An off-centre donor in a parabolic well

The confinement has ω_z = 0.5. In effective atomic units and without spin, H = ½p² + 0.125(z − 1)² − 1/r. Enclose E, the lowest level with L_z = m = 1, in the 3D continuum.

Bounds, including intermediate ones, are rounded outwards (lower ones down, upper ones up), and each ε up to which W ≥ 0 is proved is rounded down. Gaps and percentages come from the printed numbers.

Expanded, H = H₀ − 1/r with H₀ = ½p² + 0.125z² − 0.25z + 0.125. Its spectrum in the sector starts at E₀ = 0.5·0.5 = 0.25.

Dropping the harmonic terms leaves the Coulomb level n = 2, so E ≥ −1/8. Giving 0.36p² to the attraction puts its level n = 2 at −0.125/0.72. Then H₀ − 0.36p² starts at 0.25·√0.28 ≥ 0.1322. Together, E ≥ −0.0415. From above, the trial function r e^(−λr) with nℓ = 2p has ⟨H⟩ = 0.5λ² − 0.5λ + 0.125 + 0.1875/λ², and λ = 0.94 gives E ≤ 0.3091.

To prove E ≥ ε, show that H − ε has no negative eigenvalue. For a share t of the kinetic energy, write H − ε = [t(p² + λ²)/2 − 1/r] + W. The bracket is diagonal in the Sturmians, which are Coulomb functions with the common exponent λ and ⟨1/r⟩ = 1. Its entries are tλn − 1, with n = radial nodes + ℓ + 1, so only the first few are negative. If W ≥ 0, then W ≥ WP(PWP)⁻¹PW for any projector P (Aronszajn), and with P on a few Sturmians that leaves a finite matrix. For one function φ, with w = ⟨s, Wφ⟩ on each Sturmian s, the determinant changes sign, so that one negative eigenvalue is lifted, if ⟨φ, Wφ⟩ + Σw²/(tλn − 1) < 0. Sturmians left out of a table have w = 0.

Take t = 0.66, λ = 0.7 and ε = −0.018. Then H₀ − 0.33p² starts at 0.25·√0.34 ≥ 0.14577. That is at least ε + tλ²/2 = 0.1437, so W ≥ 0. For the single Sturmian φ with nℓ = 2p,
  Wφ = [0.476/r − 0.102 + 0.125z² − 0.25z]φ.
The table has each operator's element between s and φ at λ = 1. By scaling, w is their sum with the weights −0.102/0.7 ≈ −0.14571, 0.125/0.7³ ≈ 0.36443 and −0.25/0.7² ≈ −0.51020, plus 0.476 for s = φ.
s (nℓ) | overlap | z² | z | w | tλn − 1 | w²/(tλn − 1)
2p | 2 | 3 | 0 | 1.2779 | −0.076 | −21.487
3p | −1 | −9/2 | 0 | −1.4942 | 0.386 | 5.7840
3d | 0 | 0 | 3 | −1.5306 | 0.386 | 6.0693
4p | 0 | 9√10/10 | 0 | 1.0372 | 0.848 | 1.2686
4d | 0 | 0 | −√6/2 | 0.62486 | 0.848 | 0.46044
4f | 0 | 8√15/5 | 0 | 2.2583 | 0.848 | 6.0141
5p | 0 | −3√5/10 | 0 | −0.24447 | 1.31 | 0.045623
5f | 0 | −2√30/5 | 0 | −0.79843 | 1.31 | 0.48663
The last column and ⟨φ, Wφ⟩ = 1.2779 add up to −0.080 < 0. That lifts the bracket's only negative entry, so E ≥ −0.018.

Now P takes all Sturmians with n ≤ N. The upper bound is Rayleigh–Ritz's in the same shells, with its own λ, and both are checked in interval arithmetic.
N | functions | λ | t | lower | upper | gap/binding | seconds, given λ
2 | 1 | 1 | 0.42 | −0.04 | 0.31 | 2.1 | 0.01
3 | 3 | 0.9 | 0.43 | 0.014 | 0.165 | 0.89 | 0.01
4 | 6 | 0.95 | 0.36 | 0.036 | 0.140 | 0.62 | 0.01
6 | 15 | 1.2 | 0.225 | 0.057 | 0.100 | 0.25 | 0.01
8 | 28 | 1.2 | 0.21 | 0.071 | 0.0872 | 0.096 | 0.01
11 | 55 | 1.5 | 0.137 | 0.0780 | 0.08187 | 0.023 | 0.02
15 | 105 | 1.5 | 0.135 | 0.08046 | 0.08120 | 0.0044 | 0.05
21 | 210 | 2 | 0.079 | 0.081048 | 0.0810937 | 2.7e-4 | 0.08
29 | 406 | 2 | 0.079 | 0.0810857 | 0.08108716 | 8.6e-6 | 0.2
37 | 666 | 2 | 0.079 | 0.081086979 | 0.081087036 | 3.4e-7 | 0.9
λ and t are only roughly tuned in each row, so a row can do worse than an earlier bound. The binding energy obeys 0.168912964 ≤ E₀ − E ≤ 0.168913021, and relative gaps use its lower end. The earlier lower bounds fall short of the best upper one by 122% (free atom), 73% (shared kinetic energy) and 59% (one-function projection).

Keeping only the lowest angular momenta, at N = 21 and the same λ, with t searched afresh:
max ℓ | its weight in ψ at N = 37 (uncertified) | lower | upper
1 | 0.7406 | −0.12 | 0.29
2 | 0.1166 | −0.03 | 0.151
3 | 0.0754 | 0.007 | 0.133
4 | 0.0393 | 0.046 | 0.100
5 | 0.0104 | 0.046 | 0.098

At N = 21 and λ = 2, a small t leaves more Sturmians with tλn < 1, and a large t makes W ≥ 0 fail sooner:
t | 1/(tλ) | W ≥ 0 is proved up to ε = | lower
0.008 | 62.5 | 0.2329 | none found
0.02 | 25.0 | 0.2074 | none found
0.04 | 12.5 | 0.1649 | 0.08085
0.079 | 6.33 | 0.0819 | 0.081048
0.15 | 3.33 | −0.0696 | −0.070

The best Ritz function's moments (uncertified), with the first trial's in brackets, are ⟨1/r⟩ ≈ 0.299 (0.470), ⟨x² + y²⟩ ≈ 18.4 (6.79), ⟨z²⟩ ≈ 1.76 (1.70) and ⟨z⟩ ≈ 0.895 (0).

Other levels, bounded the same way:
sector | level | lower | upper | level − E ≥ | ≤
m = 0 | 1 | −0.33136 | −0.33135 | −0.41245 | −0.41243
m = 2 | 1 | 0.1742 | 0.1754 | 0.0931 | 0.0944

The sector's lowest level of H + gz is concave in g, and its slope is the mean ⟨z⟩. So the chords between lower bounds at ±g and E ≤ 0.081087036 enclose that mean.
g | lower at g | lower at −g | mean ≥ | ≤
0.07 | 0.134603249 | 0.009092479 | 0.76 | 1.03
0.007 | 0.087259508 | 0.074729671 | 0.881 | 0.909
0.0008 | 0.081801751 | 0.080369794 | 0.8933 | 0.8966